Free energy of the spin-½ XYZ model on the ruby lattice at T = 12

The infinite ruby lattice has sites A to F in each cell (x,y). The bonds are A–B, A–C, A–D(−1,0), A–E(0,−1), B–C, B–D, B–F(0,−1), C–E, C–F(−1,0), D–E, D–F, E–F and their translates, where a bare letter means cell 0. Each site has Pauli matrices X, Y, Z, and H is the sum of −XᵢXⱼ − 2 YᵢYⱼ − 4 ZᵢZⱼ over bonds. Bound f = −T ln tr e^(−H/T) per site.

Bounds are rounded outwards (lower ones down, upper ones up). Gaps and their scale Δ come from the printed numbers, and Δ is rounded up.

Cover the lattice with copies of a tile of N sites. The product of their Gibbs states gives Nf ≤ −T ln tr e^(−H_tile/T) + ⟨cut bonds⟩ (Gibbs–Bogoliubov). For a lower bound, put bonds related by H's symmetries in one class, and divide each coupling in the tile by the share of its class that the tiles keep. H is then the mean of that tiling's symmetric images, and as f is concave in H, Nf is at least the scaled tile's free energy.

The tile 1 = A, 2 = B, 3 = C, 4 = D, 5 = E, 6 = F has the trace e^(2.70) + e^(2.69) + e^(1.81) + e^(1.62) + e^(1.61) + … ≈ 117.917, and the cut bonds average zero, so f ≤ −9.5399. Scaling 2–4, 3–5 by 3 makes the trace e^(4.07) + e^(4.06) + e^(3.01) + e^(2.88) + e^(2.78) + … ≈ 286.717, so f ≥ −11.3170.

Now order the sites by y, then x, then letter. Give each a shield, a few earlier sites, and let h be its bonds to earlier sites. By strong subadditivity, f is at least the mean over sites of ⟨h⟩ − T[S(site and shield) − S(shield)]. Each term alone is at least −T ln λmax(R), where R is e^(−h/T) traced over the site.
A has the earlier neighbours D(−1,0), E(0,−1), and R has eigenvalues 2.000, 2.120, 2.470, 2.5570. Its shield then grows by F(−1,0), F(0,−1).
B has the earlier neighbours A, F(0,−1), and R has eigenvalues 2.000, 2.120, 2.470, 2.5570. Its shield then grows by F(−1,0), E(1,−1).
C has the earlier neighbours B, A, F(−1,0), and R has eigenvalues 2.140 (×4), 2.319 (×2), 3.1705 (×2). Its shield then grows by E(1,−1).
D has the earlier neighbour B, and R = 2.1395. Its shield then grows by C, E(1,−1), F(1,−1).
E has the earlier neighbours D, C, and R has eigenvalues 2.000, 2.120, 2.470, 2.5570. Its shield then grows by F(1,−1), E(1,−1).
F has the earlier neighbours E, D, and R has eigenvalues 2.000, 2.120, 2.470, 2.5570. Its shield then grows by F(1,−1), E(1,−1).
So −2 ln(2.5570 × 2.5570 × 3.1705 × 2.1395 × 2.5570 × 2.5570) gives f ≥ −11.34. The Markov entropy decomposition instead minimizes that mean over density matrices that agree wherever their images under H's symmetries overlap, with shields grown to k sites. Its gap to the best tiling's f ≤ −9.5399 is given relative to Δ = 1.86, the most that the best lower bound lets f lie below −T ln 2.
k | unknown averages | f ≥ | gap/Δ | time
1 | 36 | −10.7348 | 64% | 0.2 s
2 | 36 | −10.4602 | 49% | 0.2 s
3 | 159 | −10.2830 | 40% | 0.5 s
4 | 504 | −10.1743 | 34% | 2 s

These are some uncertified averages in the density matrices that attain those bounds.
average | k = 1 | k = 2 | k = 4
⟨XX⟩ on A, B | 0.007 | 0.014 | 0.017
⟨YY⟩ on A, B | 0.109 | 0.129 | 0.132
⟨ZZ⟩ on A, B | 0.531 | 0.494 | 0.457
⟨XX⟩ on A, D(−1,0) | 0.007 | 0.012 | 0.021
⟨YY⟩ on A, D(−1,0) | 0.101 | 0.118 | 0.117
⟨ZZ⟩ on A, D(−1,0) | 0.532 | 0.483 | 0.392
⟨ZZ⟩ on D(−1,0), E(0,−1) | 0.933 | 0.903 | 0.255
⟨ZZ⟩ on A, F(0,−1) | 0.915 | 0.471 | 0.299
⟨ZZ⟩ on B, F(−1,0) | 0.550 | 0.846 | 0.258

With translations as the only lattice symmetry, k = 3 gives −10.4261. For comparison, the high-temperature series −T ln 2 − 21T⁻¹ − (25/3)T⁻² + (287/3)T⁻³ is no bound. It is set beside the bounds on f here.
T | k = 3 ≥ | tiles ≤ | series
48 | −33.716 | −33.568 | −33.711
24 | −17.549 | −17.237 | −17.518
12 | −10.283 | −9.539 | −10.070
6 | −8.216 | −6.519 | −7.447
3 | −8.068 | −5.762 | −6.462